Which operators carry a lower bound: 6 electrons in 5 orbitals of oxamide with the three bonds at N5 each 8° out of plane

Oxamide (C₂H₄N₂O₂, SMILES NC(=O)C(N)=O, with its heavy atoms numbered from the left), with the three bonds at N5 each 8° out of plane. Bond lengths in Å: N1–C2, C4–N5 1.34; C2–O3, C4–O6 1.21. We keep 6 electrons in 5 localized RHF/6-31G orbitals, and freeze the other 40. Filled in the mean field: 1 = π(C4–O6), 2 = π(C2–O3), 3 = p(N1). Empty: 4 = π*(N5–C4–O6), 5 = π*(N1–C2–O3).

Let a_p and b_p remove an up and a down electron from orbital p, and E_pq = a_p†a_q + b_p†b_q. Then H = Σ h_pq E_pq + ½ Σ (pq|rs) (E_pq E_rs − δ_qr E_ps) is defined by these rounded integrals, with h_pq = h_qp and (pq|rs) = (qp|rs) = (rs|pq). Any others are set to zero. That can drop small repulsion integrals, apart from their mean field, which we add to h. With that and the rounding, this H is only a model of the active space. Energies are in millihartree.
h11 = −1904, h22 = −2030, h33 = −2010, h44 = −1448, h55 = −1721, h12 = −23, h13 = −20, h14 = −28, h15 = 20, h23 = −91, h24 = −9, h25 = 51, h34 = −6, h35 = 29, h45 = −62
(11|11) = 600, (11|22) = 181, (11|33) = 201, (11|44) = 488, (11|55) = 216, (22|22) = 602, (22|33) = 270, (22|44) = 216, (22|55) = 487, (33|33) = 587, (33|44) = 207, (33|55) = 380, (44|44) = 532, (44|55) = 251, (55|55) = 530
(14|14) = 137, (15|15) = 4, (23|23) = 12, (24|24) = 3, (25|25) = 136, (34|34) = 2, (35|35) = 73, (45|45) = 3
(11|12) = −5, (11|13) = −9, (11|14) = 107, (11|15) = 26, (11|23) = 11, (11|24) = −18, (11|25) = −28, (11|34) = −14, (11|35) = −9, (11|45) = −2, (22|12) = −4, (22|13) = 6, (22|14) = −29, (22|15) = −18, (22|23) = −15, (22|24) = 26, (22|25) = 107, (22|34) = 4, (22|35) = −73, (22|45) = −2, (33|12) = 4, (33|13) = −2, (33|14) = −11, (33|15) = −11, (33|23) = 2, (33|24) = 6, (33|25) = −57, (33|34) = 19, (33|35) = 99, (33|45) = −2, (44|12) = 4, (44|14) = −24, (44|15) = 19, (44|23) = 13, (44|24) = −19, (44|25) = −32, (44|34) = −13, (44|35) = −20, (44|45) = −12, (55|12) = 4, (55|13) = 6, (55|14) = −32, (55|15) = −19, (55|23) = 17, (55|24) = 19, (55|25) = −24, (55|34) = 9, (55|35) = −52, (55|45) = −12
(12|14) = −9, (12|23) = 2, (12|25) = −9, (13|14) = −8, (13|35) = −4, (14|15) = 7, (14|23) = −3, (14|25) = 5, (14|34) = −2, (14|35) = 8, (14|45) = 10, (15|24) = −2, (15|35) = 3, (23|25) = −36, (23|35) = −12, (23|45) = −4, (24|25) = 7, (24|35) = −5, (25|34) = −4, (25|35) = −2, (25|45) = 10, (34|35) = 4, (35|45) = 5

E₀ is the lowest energy of this finite-basis H for 6 electrons with total spin 0. ⟨H⟩ is linear in the moments γ_pq = ⟨E_pq⟩ and Γ(pq|rs) = ⟨E_pq E_rs⟩ − δ_qr γ_ps, the spin-free one- and two-electron reduced density matrices (RDMs). As H is real, we can take the state to be real, with γ_pq = γ_qp and Γ(pq|rs) = Γ(rs|pq) = Γ(qp|sr). Minimizing ⟨H⟩ over all values of the moments that meet a chosen set of necessary conditions is a semidefinite program, and gives a lower bound (the variational 2-RDM method, or bootstrap).

Our operators are the excitations E_pq, the triplet excitations M_pq = √6 b_p†a_q, the singlet pairs S_pq = b_q a_p + b_p a_q, the triplet pairs T_pq = √6 a_q a_p, the hole pairs S† and T†, and c_p = √2 a_p and c†. The square roots only clear fractions. Averaging a state over all directions of its spin leaves γ and Γ unchanged, so we always do so, for trial states too. Then γ and Γ determine the averages of our operators' products. Normal ordering gives
⟨E_pq†E_rs⟩ = δ_pr γ_qs + Γ(qp|rs)
⟨M_pq†M_rs⟩ = 3δ_pr γ_qs − Γ(qp|rs) − 2Γ(qs|rp)
⟨S_pq†S_rs⟩ = Γ(pr|qs) + Γ(ps|qr)
⟨T_pq†T_rs⟩ = Γ(pr|qs) − Γ(ps|qr)
For holes, add 2δ_pq w_rs + 2δ_rs w_pq − δ_ps w_rq − δ_rq w_ps to each Γ(pq|rs), where w = δ − γ.

The N-representability conditions that we impose are:
- Sum rules, two for the number of electrons and one for the total spin: Σ γ_pp = 6, Σ_r Γ(pq|rr) = 5γ_pq and Σ_r Γ(pr|rq) = −γ_pq.
- Box bounds: 0 ≤ γ_pp ≤ 2, 0 ≤ Γ(pp|qq) ≤ 4, and any other γ is within ±1 and Γ within ±2.
- ⟨A†A⟩ ≥ 0 for each single operator A above.
- The square O†O has ⟨O†O⟩ ≥ 0 for every real combination O of the operators in a chosen basis, so that their moment matrix ⟨A†B⟩ is positive semidefinite. It has a block for each type of operator, and the constant 1 counts as type E. Complete blocks give the P (S, T), Q (S†, T†) and G (E, M) conditions.

This H is small enough to diagonalize, so we do that first. To make a trial state, we take the main kets of the exact lowest state, and optimize and round their amplitudes. This trial state, which we don't normalize, gives an upper bound. In its kets, pq creates the singlet pair a_p†b_q† + a_q†b_p†, and pp creates a_p†b_p†.
ψ = 200|11 22 33⟩ − 29|11 33 55⟩ − 29|22 33 44⟩ − 12|11 22 55⟩ − 6|11 25 33⟩ − 6|14 22 33⟩ + 4|33 44 55⟩ − 3|11 23 55⟩ − 3|11 33 45⟩ − 3|22 33 45⟩ − 2|11 22 45⟩ − 2|11 23 45⟩ + 2|22 44 55⟩ − |14 22 35⟩
Its energy is U ≈ −7559.693, and its correlation energy, counted from its first ket, is 45. The orbitals hold 1.96, 1.96, 1.99, 0.04 and 0.05 electrons. By the gap we mean U minus the lower bound, and by a gain or loss a rise or fall of the lower bound. We also use E₀ to judge our progress and decide when to stop.

We start with all 111 operators in the basis. The bound is then −7560.555, and the gap is 0.862. Adding the T1 and T2 conditions as well, ⟨O†O + OO†⟩ ≥ 0 for every cubic O, would leave 0.520. The question is which of our operators the bound needs, if we let the gap grow to a limit of about 16. Choices are made before rounding, and ties or very near ties are broken arbitrarily. Gains, losses and computed bounds follow from the rounded gaps, so a very small gain or loss shows as zero. Moments, matrix entries, weights and other diagnostics are each rounded from unrounded values, so they can disagree in the last digits, or show as zero when small. Numbers are computed in floating point unless they are called proved. Proved bounds are rounded outwards, and the windows between them come from the printed numbers, as do percentages. By the minimizer we mean the optimal moments, taken near their analytic centre if they aren't unique.

Leaving aside the smallest blocks:
block | operators | gap without it | gap with no other block
E | 26 | 7.86 | 55.4
M | 25 | 1.249 | 585
S | 15 | 1.250 | 1191
S† | 15 | 8.57 | 856
T | 10 | 0.862 | 5566
T† | 10 | 1.149 | 5496

The dual solution is a certificate: it writes ⟨H⟩ as the bound plus nonnegative terms, such as weighted squares. A term's slack is its value in ψ, so the slacks add up to the gap and show where the bound, or ψ, falls short. In a tight certificate, an operator's square can therefore have a large weight only if the operator nearly annihilates ψ. A certificate's split into squares isn't unique, so squares that we quote in different places can come from different splits.

These are some of the certificate's main squares:
weight | operator | slack
236 | E14 + 0.15 E41 + 0.11 E11 − 0.08 E55 + … | 0.09
128 | E44 + 0.98 E11 − 0.2 E24 − 1.89 + … | 0.10
77 | E25 − 0.2 E24 + 0.16 E34 + 0.14 E52 + … | 0.03
71 | S11† + 0.62 S14† + 0.13 S44† + 0.08 S15† + … | 0.04
48 | M25 − 0.15 M52 − 0.12 M35 − 0.08 M55 + … | 0.10
To see why E14 and E41 go together, note that E14|22 33 44⟩ = E41|11 22 33⟩. These kets have amplitudes −29 and 200 in ψ, so they cancel in E14 + 0.14 E41. Its square averages to 0.0043 in ψ, against 0.045 for E14 alone.
The sum E11 + E44 counts the electrons in π(C4–O6) and π*(N5–C4–O6) together, and that number fluctuates much less than its parts: its variance is 0.0014 in ψ, against 0.083 for E44 alone.
Note that E25|11 33 55⟩ = E52|11 22 33⟩. These kets have amplitudes −29 and 200 in ψ, so they cancel in E25 + 0.14 E52. Its square averages to 0.0047 in ψ, against 0.045 for E25 alone.

We first remove the whole of blocks T, c and c†, which leaves a gap of 0.862. We then try removing each operator in turn, and drop E12, E13, E21, E31, E33, M12, M13, M15, M21, M31, M33, M54, S12, S13, S24, S34, S35, T12† and T23†, which add little. That leaves a gap of 0.935. From here we remove one operator at a time. Removing an operator is like adding an infinite ε to its diagonal entry in the moment matrix. As ε grows, the bound falls at the rate Z, the operator's diagonal entry in the certificate's Gram matrix. But Z shrinks as other operators take over, at first over the range r = −Z/(dZ/dε). So Zr is a rough guide to the loss. It is usually too low, and far too low if the others can't take over fully. One extra solve gives Z and r for every operator, from the interior-point solver's Hessian on the central path at a barrier weight of gap/200. The first time, we try every removal by solving again. After that we try the four with the least Zr, five at random, and those that lost least when last tried. We take the one that loses least, and the tables show it with a random sample of the others that we tried.

Next we remove these, with the gap after each: M22 → 0.944; M44 → 0.952; S15 → 0.970; M23 → 0.991; M32 → 0.997; E43 → 1.021; M51 → 1.053; T13† → 1.090; M43 → 1.136; M24 → 1.180; M42 → 1.192; M45 → 1.201.

With 60 operators left, the gap is 1.201. We try 9 removals, and show 5.
operator | Z | r | Zr | loss
E15 | 8.0 | 0.029 | 0.23 | 1.010
E32 | 13 | 0.0025 | 0.033 | 1.390
M55 | 1.9 | 0.013 | 0.025 | 0.062
S25 | 2.6 | 0.0061 | 0.016 | 0.084
S45 | 2.9 | 0.0076 | 0.022 | 0.044
We remove S45, which takes a singlet pair from π*(N5–C4–O6) and π*(N1–C2–O3).
The new minimizer has Γ(44|45) = 0.0070 (0.0041 in ψ; coefficient −24 in ⟨H⟩, counting every term with this moment), Γ(11|11) = 1.95, Γ(14|14) = −0.2854, Γ(14|15) = −0.030, Γ(44|44) = 0.0419, Γ(44|55) = 0.010 and Γ(45|54) = −0.002. For O = S44 − 0.6 S45 + 0.14 S11,
⟨O†O⟩ = 2Γ(44|44) + 0.36[Γ(44|55) + Γ(45|54)] + 0.0392Γ(11|11) − 2.4Γ(44|45) + 0.56Γ(14|14) − 0.336Γ(14|15) = 0.0838 + 0.0029 + 0.0764 − 0.0168 − 0.1598 + 0.0101 = −0.0034, against 0.0011 in ψ.

Next we remove these, with the gap after each: M53 → 1.304; M35 → 1.335; M34 → 1.359; M55 → 1.422; S25 → 1.494; S11 → 1.528.

With 53 operators left, the gap is 1.528. We try 11 removals, and show 8.
operator | Z | r | Zr | loss
E14 | 200 | 0.014 | 2.8 | 12.11
E42 | 0.053 | 1.2 | 0.064 | 0.103
E54 | 4.6 | 0.071 | 0.33 | 3.91
M14 | 52 | 0.022 | 1.1 | 0.758
M25 | 2.7 | 0.010 | 0.027 | 0.063
M52 | 0.068 | 0.45 | 0.031 | 0.206
S44 | 0.21 | 0.056 | 0.012 | 0.083
S23† | 85 | 0.015 | 1.3 | 1.49
We remove M25, which moves an electron from π*(N1–C2–O3) to π(C2–O3) and flips its spin.
The new minimizer has Γ(12|51) = 0.070 (0.049 in ψ; coefficient 0 in ⟨H⟩). For A = M11, B = M25 and C = M52,
⟨A†A⟩ = 3γ11 − 3Γ(11|11) = 0.007
⟨A†B⟩ = −Γ(11|25) − 2Γ(12|51) = −0.029, ⟨B†B⟩ = 3γ55 − 2Γ(22|55) − Γ(25|52) = 0.132
⟨A†C⟩ = −Γ(11|25) − 2Γ(12|51) = −0.03, ⟨B†C⟩ = −3Γ(25|25) = 0.85, ⟨C†C⟩ = 3γ22 − 2Γ(22|55) − Γ(25|52) = 5.82
So O = A + B − 0.14C has ⟨O†O⟩ = −0.035, against 0.0090 in ψ.

With 52 operators left, the gap is 1.591. We try 9 removals, and show 8.
operator | Z | r | Zr | loss
E22 | 4.2 | 0.013 | 0.055 | 79.0
E42 | 0.054 | 1.2 | 0.065 | 0.117
S44 | 0.21 | 0.053 | 0.011 | 0.057
S14† | 39 | 0.0041 | 0.16 | 1.166
S22† | 112 | 0.10 | 11 | 52.3
S24† | 4.3 | 0.087 | 0.37 | 37.3
S45† | 0.35 | 2.1 | 0.74 | 1.352
T34† | 4.1 | 0.015 | 0.062 | 0.109
We remove S44, which takes a singlet pair from π*(N5–C4–O6).
The new minimizer has Γ(45|45) = −0.0232 (0.000 in ψ; coefficient 3 in ⟨H⟩), Γ(22|22) = 1.95, Γ(23|23) = 0.02, Γ(24|24) = −0.019, Γ(25|25) = −0.285, Γ(33|33) = 1.99, Γ(34|34) = −0.006, Γ(35|35) = −0.124, Γ(44|44) = 0.041 and Γ(55|55) = 0.0501. For O = S55 + 0.5 S44 + 0.15 S22 + 0.1 S33,
⟨O†O⟩ = 2Γ(55|55) + 0.5Γ(44|44) + 0.045Γ(22|22) + 0.02Γ(33|33) + 2Γ(45|45) + 0.6Γ(25|25) + 0.4Γ(35|35) + 0.3Γ(24|24) + 0.2Γ(34|34) + 0.06Γ(23|23) = 0.248 (diagonal) − 0.273 (cross terms) = −0.025, against 0.031 in ψ.

With 51 operators left, the gap is 1.648. We try 10 removals, and show 6.
operator | Z | r | Zr | loss
E25 | 136 | 0.012 | 1.6 | 5.87
E34 | 37 | 0.014 | 0.52 | 5.24
M11 | 14 | 0.0056 | 0.078 | 0.143
S14 | 1.0 | 0.0091 | 0.009 | 0.064
S33† | 140 | 0.068 | 10 | 26.72
T34† | 3.9 | 0.019 | 0.074 | 0.137
We remove S14, which takes a singlet pair from π(C4–O6) and π*(N5–C4–O6).
The new minimizer has Γ(15|45) = 0.018 (0.000 in ψ; coefficient 0 in ⟨H⟩), Γ(11|44) = 0.008, Γ(12|42) = 0.00, Γ(14|41) = −0.001, Γ(22|22) = 1.95, Γ(25|25) = −0.28 and Γ(55|55) = 0.050. For O = S14 − 0.9 S55 − 0.1 S22,
⟨O†O⟩ = [Γ(11|44) + Γ(14|41)] + 1.62Γ(55|55) + 0.02Γ(22|22) − 3.6Γ(15|45) − 0.4Γ(12|42) + 0.36Γ(25|25) = 0.007 + 0.081 + 0.039 − 0.065 + 0.000 − 0.101 = −0.039, against 0.021 in ψ.

Next we remove E42, which leaves a gap of 1.826.

With 49 operators left, the gap is 1.826. We try 14 removals, and show 6.
operator | Z | r | Zr | loss
E22 | 4.8 | 0.014 | 0.067 | 79.1
E23 | 4.2 | 0.015 | 0.063 | 0.693
E32 | 16 | 0.0036 | 0.058 | 1.62
M52 | 0.010 | 10 | 0.10 | 0.200
S23 | 0.10 | 1.4 | 0.14 | 0.235
T45† | 0.010 | 8.3 | 0.083 | 0.165
We remove T45†, which puts a triplet pair into π*(N5–C4–O6) and π*(N1–C2–O3).
The new minimizer has γ55 = 0.058 (0.052 in ψ) and γ23 = 0.0090 (0.0068 in ψ; coefficient −182 in ⟨H⟩). For A = T25†, B = T35† and C = T45†,
⟨A†A⟩ = 6 − 3γ22 − 3γ55 + Γ(22|55) − Γ(25|52) = 0.0066
⟨A†B⟩ = −3γ23 + Γ(23|55) − Γ(25|53) = −0.0037, ⟨B†B⟩ = 6 − 3γ33 − 3γ55 + Γ(33|55) − Γ(35|53) = 0.0030
⟨A†C⟩ = −3γ24 + Γ(24|55) − Γ(25|54) = 0.16, ⟨B†C⟩ = −3γ34 + Γ(34|55) − Γ(35|54) = 0.06, ⟨C†C⟩ = 6 − 3γ44 − 3γ55 + Γ(44|55) − Γ(45|54) = 5.72
So O = A + B − 0.04C has ⟨O†O⟩ = −0.0062, against 0.0094 in ψ.

Next we remove T34†, which leaves a gap of 2.177.

With 47 operators left, the gap is 2.177. We try 11 removals, and show 6.
operator | Z | r | Zr | loss
E23 | 5.3 | 0.018 | 0.10 | 0.722
E32 | 18 | 0.0039 | 0.070 | 1.49
E51 | 0.079 | 1.4 | 0.11 | 0.233
M52 | 0.011 | 8.5 | 0.094 | 0.149
S23 | 0.10 | 1.4 | 0.14 | 0.224
T14† | 91 | 0.015 | 1.4 | 0.84
We remove M52, which moves an electron from π(C2–O3) to π*(N1–C2–O3) and flips its spin.
The new minimizer has Γ(15|24) = 0.14 (0.00 in ψ; coefficient −4 in ⟨H⟩) and Γ(11|44) = 0.008 (0.004 in ψ). For A = M14, B = M41 and C = M52,
⟨A†A⟩ = 3γ44 − 2Γ(11|44) − Γ(14|41) = 0.129
⟨A†B⟩ = −3Γ(14|14) = 0.864, ⟨B†B⟩ = 3γ11 − 2Γ(11|44) − Γ(14|41) = 5.85
⟨A†C⟩ = −Γ(14|25) − 2Γ(15|24) = −0.26, ⟨B†C⟩ = −2Γ(12|54) − Γ(14|52) = −0.05, ⟨C†C⟩ = 3γ22 − 2Γ(22|55) − Γ(25|52) = 5.81
So O = A − 0.15B + 0.04C has ⟨O†O⟩ = −0.0095, against 0.011 in ψ.

With 46 operators left, the gap is 2.326. We try 13 removals, and show 8.
operator | Z | r | Zr | loss
E14 | 183 | 0.0090 | 1.6 | 40.4
E23 | 5.6 | 0.018 | 0.10 | 0.69
E51 | 0.12 | 1.4 | 0.17 | 0.377
E52 | 2.7 | 0.32 | 0.86 | 2.65
E55 | 8.9 | 0.023 | 0.20 | 2.28
S22 | 1.3 | 1.3 | 1.7 | 1.57
S23 | 0.091 | 1.4 | 0.13 | 0.209
S33 | 0.25 | 2.2 | 0.55 | 0.91
We remove S23, which takes a singlet pair from π(C2–O3) and p(N1).
The new minimizer has Γ(25|35) = 0.048 (0.029 in ψ; coefficient −4 in ⟨H⟩) and Γ(25|25) = −0.287 (−0.281 in ψ; coefficient 136 in ⟨H⟩). For A = S55, B = S22, C = S33 and D = S23,
⟨A†A⟩ = 2Γ(55|55) = 0.1008
⟨A†B⟩ = 2Γ(25|25) = −0.575, ⟨B†B⟩ = 2Γ(22|22) = 3.89
⟨A†C⟩ = 2Γ(35|35) = −0.257, ⟨B†C⟩ = 2Γ(23|23) = 0.04, ⟨C†C⟩ = 2Γ(33|33) = 3.97
⟨A†D⟩ = 2Γ(25|35) = 0.095, ⟨B†D⟩ = 2Γ(22|23) = 0.01, ⟨C†D⟩ = 2Γ(23|33) = 0.02, ⟨D†D⟩ = Γ(22|33) + Γ(23|32) = 1.94
So O = A + 0.15B + 0.06C − 0.05D has ⟨O†O⟩ = −0.0049, against 0.0024 in ψ.

Next we remove M11, which leaves a gap of 2.834.

With 44 operators left, the gap is 2.834. We try 14 removals, and show 9.
operator | Z | r | Zr | loss
E22 | 13 | 0.010 | 0.13 | 78.9
E44 | 129 | 0.022 | 2.8 | 17.11
E51 | 0.16 | 1.4 | 0.22 | 0.43
E53 | 0.53 | 0.84 | 0.45 | 1.10
M14 | 55 | 0.029 | 1.6 | 0.88
S55 | 50 | 0.044 | 2.2 | 1.27
S11† | 63 | 0.021 | 1.3 | 72.7
S44† | 1.0 | 0.61 | 0.61 | 12.38
T24† | 4.4 | 0.091 | 0.40 | 0.75
We remove E51, which moves an electron from π(C4–O6) to π*(N1–C2–O3).
The new minimizer has Γ(15|24) = 0.212 (0.00 in ψ; coefficient −4 in ⟨H⟩), γ11 = 1.95, γ44 = 0.049, Γ(15|51) = −0.05 and Γ(24|42) = −0.038. For O = E24 − 0.1 E51,
⟨O†O⟩ = [γ44 + Γ(24|42)] + 0.01[γ11 + Γ(15|51)] − 0.2Γ(15|24) = 0.0110 + 0.0190 − 0.0424 = −0.0124, against 0.020 in ψ.

Next we remove T35†, which leaves a gap of 3.73.

With 42 operators left, the gap is 3.73. We try 10 removals, and show 8.
operator | Z | r | Zr | loss
1 | 584 | 0.0011 | 0.64 | 2.54
E22 | 19 | 0.011 | 0.21 | 79.0
E23 | 11 | 0.022 | 0.24 | 0.57
E45 | 6.6 | 0.072 | 0.48 | 5.43
E55 | 13 | 0.020 | 0.26 | 2.36
S15† | 4.2 | 0.072 | 0.30 | 78.5
T15† | 4.5 | 0.15 | 0.68 | 0.86
T24† | 4.0 | 0.092 | 0.37 | 0.75
We remove E23, which moves an electron from p(N1) to π(C2–O3).
The new minimizer has Γ(14|32) = 0.108 (0.00 in ψ; coefficient −6 in ⟨H⟩), γ33 = 1.99, γ44 = 0.05, Γ(14|41) = 0.00 and Γ(23|32) = −1.94. For O = E14 − E23,
⟨O†O⟩ = [γ44 + Γ(14|41)] + [γ33 + Γ(23|32)] − 2Γ(14|32) = 0.050 + 0.050 − 0.216 = −0.116, against 0.091 in ψ.

Next we remove these, with the gap after each: M14 → 4.99; M41 → 4.99; T15† → 5.53; T14† → 5.76.

With 37 operators left, the gap is 5.76. We try 10 removals, and show 9.
operator | Z | r | Zr | loss
1 | 393 | 0.0016 | 0.63 | 1.93
E22 | 9.4 | 0.028 | 0.26 | 77.9
E32 | 31 | 0.024 | 0.74 | 24.02
E55 | 14 | 0.041 | 0.57 | 2.24
S22 | 0.91 | 1.0 | 0.91 | 0.86
S33 | 0.21 | 1.9 | 0.40 | 0.65
S11† | 159 | 0.10 | 16 | 108.5
S23† | 86 | 0.026 | 2.2 | 62.7
T24† | 4.5 | 0.10 | 0.45 | 0.67
We remove S33, which takes a singlet pair from p(N1).
The new minimizer has Γ(35|35) = −0.156 (−0.12 in ψ; coefficient 73 in ⟨H⟩), Γ(25|25) = −0.297 (−0.281 in ψ; coefficient 136 in ⟨H⟩), Γ(55|55) = 0.045 (0.049 in ψ), Γ(22|22) = 1.95, Γ(23|23) = 0.03 and Γ(33|33) = 1.99. For O = S55 + 0.15 S22 + 0.1 S33,
⟨O†O⟩ = 2Γ(55|55) + 0.045Γ(22|22) + 0.02Γ(33|33) + 0.6Γ(25|25) + 0.4Γ(35|35) + 0.06Γ(23|23) = 0.090 + 0.088 + 0.040 − 0.178 − 0.062 + 0.002 = −0.020, against 0.011 in ψ.

Next we remove these, with the gap after each: S22 → 6.62; S55 → 6.62; T24† → 7.02; T25† → 7.02; E53 → 8.50; the constant → 10.79.

Every removal that we try now would take the gap past our limit, so we stop. A check of all the removals shows that the cheapest, of E45, would raise it to 16.12. We end with these 30 operators, for which the bound is −7570.48 and the gap is 10.79:
Complete blocks: S†
Block E: all but the constant, E12, E13, E21, E23, E31, E33, E42, E43, E51 and E53

Losses don't add. Two operators that can stand in for each other lose more together than the sum, and two that need each other lose less. We try a random 40 of the 329 pairs that share an orbital or a block. These are the three that lose most relative to the sum, the two that lose least, and two more at random:
A | B | without A | without B | without both
E15 | S14† | 37.0 | 47.8 | 239.6
E24 | S12† | 24.1 | 71.1 | 178.8
E25 | E52 | 21.0 | 8.65 | 62.5
E35 | E41 | 79.5 | 46.9 | 97.6
E41 | S11† | 46.9 | 118.6 | 474
E45 | E55 | 5.33 | 38.8 | 125.9
S12† | S23† | 71.1 | 96.6 | 131.8

The sum-of-squares certificate for the conditions that we chose, rounded to rational numbers and verified in exact arithmetic, proves E₀ ≥ −7570.49. These are some of its main squares:
weight | operator | slack
186 | S33† + 0.38 S35† + 0.1 S55† + 0.06 S34† + … | 0.9
173 | S22† + 0.43 S25† + 0.14 S55† − 0.09 S23† + … | 0.1
151 | E14 − 0.2 E15 + 0.16 E41 − 0.13 E44 + … | 0.8
145 | S11† + 0.34 S14† + 0.15 S44† + 0.1 S15† + … | 0.3
111 | E25 − 0.32 E32 + 0.31 E35 − 0.29 E24 + … | 1.0
87 | E44 − 0.79 E55 + 0.62 E11 − 0.62 E22 + … | 2.3
Note that S33†|11 22 55⟩ = S55†|11 22 33⟩. These kets have amplitudes −12 and 200 in ψ, so they cancel in S33† + 0.06 S55†. Its square averages to 0.00079 in ψ, against 0.015 for S33† alone.

With the trial state, we have proved −7570.49 ≤ E₀ ≤ −7559.69, a window of 10.80, or 24% of ψ's correlation energy. Our earlier diagonalization gave E₀ ≈ −7560.21, so the lower bound is off by 10.28 and the upper by 0.52.